3-state Potts model on the half-garnet lattice, with J₁, J₂, J₃, J₄ and J₄′

The infinite half-garnet lattice has sites (3,0,−2), (2,1,0), (−2,3,0), (0,2,1), (1,0,2), (0,−2,3), repeated with periods (4,4,4), (4,−4,4) and (−4,4,4), with metric R² = x² + y² + z². Each site has one of 3 colours s, and H = Σ J δ(sᵢ, sⱼ), counting each pair once, with couplings labelled by symmetry class.

class | R² | example | pairs per site
1 | 6 | (2,1,0) to (0,2,1) | 2
2 | 20 | (2,1,0) to (−2,3,0) | 2
3 | 22 | (−2,3,0) to (1,0,2) | 2
4 | 38 | (6,3,0) to (1,0,2) | 4
4′ | 38 | (−6,1,0) to (0,2,1) | 2

Bound the ground-state energy per site, E₀, for (J₁, J₂, J₃, J₄, J₄′) = (−6, 1, −3, −1, 1) and (5, 1, −1, 1, 1).

With spatial averages P = ⟨δ(sᵢ, sⱼ)⟩, the energy per site is E = 2J₁P₁ + 2J₂P₂ + 2J₃P₃ + 4J₄P₄ + 2J₄′P₄′. An inequality that holds in every state of a small cluster can be averaged over all the cluster's symmetry images. That makes it a linear constraint on these moments in any configuration, periodic or not. Below, a, b, c, … are the values on a cluster's sites, in order, and brackets give the classes of their pairs. Each step adds a constraint that the last optimum violates, and minimizes E again. The steps were picked from a wider search, with the final certificate known.

For (−6, 1, −3, −1, 1), E = −12P₁ + 2P₂ − 6P₃ − 4P₄ + 2P₄′. Term by term, E ≥ −22 at the moments (P₁, P₂, P₃, P₄, P₄′) = (1, 0, 1, 1, 0).
On the triangle a (6,3,0), b (0,2,1), c (1,0,2) [bc in class 1; ac in 4; ab in 4′], weights 1, 1, −1 give ⟨Σ N²⟩ = 3 − 2P₁ − 2P₄ + 2P₄′ ≥ 1, or L₁ = 1 − P₁ − P₄ + P₄′ ≥ 0. Here N is the total weight of the sites of one colour, and 3 integers with a given sum have the least Σ N² when as equal as possible. It was −1 at the last optimum; now linear programming gives E ≥ −20 at (1, 0, 1, 1, 1).
On the triangle a (2,1,0), b (6,3,0), c (1,0,2) [ac in 1; ab in 2; bc in 4], weights 1, 1, −1 give ⟨Σ N²⟩ = 3 − 2P₁ + 2P₂ − 2P₄ ≥ 1, or L₂ = 1 − P₁ + P₂ − P₄ ≥ 0. It was −1; now E ≥ −18 at (1, 0, 1, 0, 0).
The certificate is E + 18 = 2L₁ + 2L₂ + 8(1 − P₁) + 6(1 − P₃), in which no term is negative. From above, a search of periodic cells suggests colour 1 everywhere. Per cell 12 of 12, 12 of 12, 12 of 12, 24 of 24 and 12 of 12 pairs are alike, and the moments are (1, 1, 1, 1, 1), so E₀ = −18.
Relative to the ordering energy (a uniformly random configuration’s energy minus this one’s), −6 + 18 = 12, the gap went 33%, 17%, 0, and dropping one constraint reopens it to 17% (L₁) or 17% (L₂).

For (5, 1, −1, 1, 1), E = 10P₁ + 2P₂ − 2P₃ + 4P₄ + 2P₄′. With L₁ and L₂, E ≥ −2 at (0, 0, 1, 0, 0).
On (4,2,−1), (−2,3,0), (1,0,2) [ac, bc in 3; ab in 4′], weights 1, 1, −1 give ⟨Σ N²⟩ = 3 − 4P₃ + 2P₄′ ≥ 1, or L₃ = 1 − 2P₃ + P₄′ ≥ 0. It was −1; now E ≥ −1 at (0, 0, 1/2, 0, 0).
On the tetrahedron a (2,1,0), b (6,3,0), c (0,2,1), d (1,0,2) [ac, ad, cd in 1; ab in 2; bd in 4; bc in 4′], unit weights give ⟨Σ N²⟩ = 4 + 6P₁ + 2P₂ + 2P₄ + 2P₄′ ≥ 4+1+1, or L₄ = −1 + 3P₁ + P₂ + P₄ + P₄′ ≥ 0. It was −1; now E ≥ 0 at (0, 0, 1, 0, 1).
On the tetrahedron a (0,−2,3), b (2,1,0), c (−4,2,−1), d (−3,−4,−2) [ab in 3; da in 4; bc, cd in 4′], one of a = b, b = c, c = d, d ≠ a must fail. Their failure rates obey (1 − P₃) + 2(1 − P₄′) + (P₄) ≥ 1, or L₅ = 2 − P₃ + P₄ − 2P₄′ ≥ 0. It was −1; now E ≥ 2/5 at (0, 2/5, 4/5, 0, 3/5).
On the tetrahedron a (3,0,−2), b (6,3,0), c (0,2,1), d (1,0,2) [cd in 1; ad in 2; ab, ac in 3; bd in 4; bc in 4′], weights −1, 1, 1, 1 give ⟨Σ N²⟩ = 4 + 2P₁ − 2P₂ − 4P₃ + 2P₄ + 2P₄′ ≥ 1+1, or L₆ = 1 + P₁ − P₂ − 2P₃ + P₄ + P₄′ ≥ 0. It was −2/5; now E ≥ 2/3 at (0, 1/6, 5/6, 1/6, 2/3).
On (−5,0,−2), (−2,3,0), (1,0,2) [ab, bc in 3; ac in a further class 6, with R² = 52], weights 1, −1, 1 give ⟨Σ N²⟩ = 3 − 4P₃ + 2P₆ ≥ 1, or 1 − 2P₃ + P₆ ≥ 0. On (6,−5,0), (2,1,0), (0,−2,3) [bc in 3; ab in 6; ac in a further class 7″, with R² = 54], weights 1, −1, 1 give ⟨Σ N²⟩ = 3 − 2P₃ − 2P₆ + 2P₇″ ≥ 1, or 1 − P₃ − P₆ + P₇″ ≥ 0. On a (−5,0,−2), b (−4,2,−1), c (−2,−5,0), d (0,2,1), e (1,0,2) [ab, de in 1; bd in 2; ac, ad, be, ce in 4; ae in 6; bc, cd in a further class 7, with R² = 54], unit weights give ⟨Σ N²⟩ = 5 + 4P₁ + 2P₂ + 8P₄ + 2P₆ + 4P₇ ≥ 4+4+1, or −2 + 2P₁ + P₂ + 4P₄ + P₆ + 2P₇ ≥ 0. On a (3,0,−2), b (4,−6,−1), c (2,1,0), d (0,−6,1), e (1,0,2) [ac, ce in 1; ae, bd in 2; ab, de in 4′; bc, cd in 7; ad, be in 7″], weights 1, −1, 1, −1, 1 give ⟨Σ N²⟩ = 5 + 4P₁ + 4P₂ − 4P₄′ − 4P₇ − 4P₇″ ≥ 1, or 1 + P₁ + P₂ − P₄′ − P₇ − P₇″ ≥ 0. Adding these four with weights 1, 2, 1 and 2 cancels P₆, P₇ and P₇″ and leaves L₇ = 3 + 4P₁ + 3P₂ − 4P₃ + 4P₄ − 2P₄′ ≥ 0. It was −1/2, but (0, 1/3, 2/3, 0, 2/3) still reaches 2/3.
On (−5,0,−2), (0,2,1), (−1,−4,2) [ab in 4; bc in 4′; ac in a further class 5′, with R² = 48], weights 1, 1, −1 give ⟨Σ N²⟩ = 3 + 2P₄ − 2P₄′ − 2P₅′ ≥ 1, or 1 + P₄ − P₄′ − P₅′ ≥ 0. On the tetrahedron a (−4,2,−1), b (2,1,0), c (−2,3,0), d (0,−2,3) [ac in 1; bc in 2; bd in 3; cd in 4; ab in 4′; ad in 5′], weights 1, −1, 1, 1 give ⟨Σ N²⟩ = 4 + 2P₁ − 2P₂ − 2P₃ + 2P₄ − 2P₄′ + 2P₅′ ≥ 1+1, or 1 + P₁ − P₂ − P₃ + P₄ − P₄′ + P₅′ ≥ 0. Adding these two cancels P₅′ and leaves L₈ = 2 + P₁ − P₂ − P₃ + 2P₄ − 2P₄′ ≥ 0. It was −1/3; now E ≥ 3/4 at (0, 1/4, 3/4, 1/8, 5/8).
The certificate is E − 3/4 = (55/24)L₄ + (13/24)L₆ + (1/6)L₇ + (1/4)L₈ + (5/3)P₁. Take colour 1 at (2,−1,−4), (−3,4,−2), (4,2,−1), (−2,−5,0), (−6,1,0), (0,2,1), (7,4,2), (0,−2,3), (−2,5,4), (4,6,5), (3,0,6), (1,0,10); colour 2 at (0,−2,−5), (3,0,−2), (−4,2,−1), (6,3,0), (0,−6,1), (1,0,2), (−1,4,2), (−2,−3,4), (2,7,4), (4,−2,5), (5,4,6), (2,1,8); otherwise colour 3, with periods (8,0,−8), (0,8,−8), (8,8,8) (36-site cell). Per cell 0 of 72, 18 of 72, 54 of 72, 18 of 144 and 45 of 72 pairs are alike, which matches the optimum, so E₀ = 3/4.
Relative to the ordering energy, 16/3 − 3/4 = 55/12, the gap went 60%, 38%, 16%, 7.6%, 1.8%, 1.8%, 0, and dropping one constraint reopens it to 38% (L₄), 1.8% (L₆), 1.8% (L₇) or 1.8% (L₈). As P₄ = 1/8 + (29/48)L₄ − (1/48)L₆ − (1/12)L₇ + (3/8)L₈ − (11/6)P₁, any configuration within ε of E₀ has 1/8 − (11/10)ε ≤ P₄ ≤ 1/8 + (3/2)ε.

The searches whose results were kept took 0.2 s, with candidate clusters and inequalities already listed.